Stability against breakup of charges (−3, +3, +1, −1) of masses (10, 1.5, 1, 1) in a plane

Four point charges move in a continuous plane, with H = Σ pᵢ²/2mᵢ + Σᵢ<ⱼ qᵢqⱼ/rᵢⱼ and ħ = 1. Particles 1 to 4 have charges −3, +3, +1, −1 and masses 10, 1.5, 1, 1. E is the bottom of the spectrum, at zero total momentum. Labels such as 12 name groups of particles. Is there a bound state, and by how much?

All bounds are rounded outwards (lower ones down, upper ones up). Percentages come from the printed numbers and, except the first trial function's, are rounded down.

By the HVZ theorem the continuum starts at the lowest breakup into two fragments. A trial energy proves binding only against lower bounds on those. A fragment with no attraction counts as 0, and a pair with attraction −g/r and ν = 1/mᵢ + 1/mⱼ has −2g²/ν. Triples are bounded below by a verified local energy (Barta) or by their pairs. Upper bounds come from Gaussians or from their own breakups. Rounded outwards:
12: g = 9, ν = 23/30, energy [−211.30435, −211.30434]
13: g = 3, ν = 1.1, energy [−16.36364, −16.36363]
24: g = 3, ν = 5/3, energy −10.8
34: g = 1, ν = 2, energy −1
123: [−211.74784, −211.30434], not shown to be below its pair 12
124: [−211.71456, −211.30434], not shown to be below its pair 12
134: [−16.38992, −16.36363], not shown to be below its pair 13
234: [−10.81552, −10.80000], not shown to be below its pair 24

The breakups are:
fragments | their charges | energy
12 + 34 | 0, 0 | [−212.30435, −212.30434]
124 + 3 | −1, +1 | [−211.71456, −211.30434]
123 + 4 | +1, −1 | [−211.74784, −211.30434]
13 + 24 | −2, +2 | [−27.16364, −27.16363]
134 + 2 | −3, +3 | [−16.38992, −16.36363]
234 + 1 | +3, −3 | [−10.81552, −10.80000]
14 + 23 | −4, +4 | 0
The lowest is 12 + 34.

A first trial function is exp(−Σ aᵢⱼrᵢⱼ²), with a₁₂ = 220, a₁₃ = 0.079, a₂₄ = 0.034, a₃₄ = 0.37 and the rest zero. Its kinetic energy is Σaν ≈ (220 × 23/30 + 0.079 × 1.1 + 0.034 × 5/3 + 0.37 × 2) ≈ 169.6. Each ⟨1/r⟩ is √(2π/Ω), where Ω is the pair's resistance in a network of conductances aᵢⱼ: Ω₁₂ = 0.004545, Ω₁₃ = 9.080, Ω₁₄ = 10.09, Ω₂₃ = 9.082, Ω₂₄ = 10.09, Ω₃₄ = 2.540. The potential energy is −9 × 37.18 − 3 × 0.8319 + 3 × 0.7891 + 3 × 0.8318 − 3 × 0.7891 − 1.573 ≈ −336.2. The total, about −166.6, is 22% short of −212.30435.

Sums of such Gaussians, with every aᵢⱼ locally optimized as a random search adds terms, under a growing cap on their widths, give in ball arithmetic the upper bounds U. Margins are relative, and rounded down.
Gaussians | U | margin below −212.30435 | seconds
1 | −166.741 | −21.5% | 0.07
3 | −209.249 | −1.44% | 0.3
8 | −212.088 | −0.102% | 0.7
20 | −212.28524 | −0.00901% | 1.4
60 | −212.30377 | −2.74×10⁻⁴% | 2.6
200 | −212.30397 | −1.79×10⁻⁴% | 6.5

The best U stays 3.7×10⁻⁴ above the fragments' upper bound, with ⟨r₂₄⟩ = 22 in the last trial state. So no binding is found, though these bounds don't exclude it. A separate splitting of H into triples gives E ≥ −213.34, so the binding energy is at most 1.04.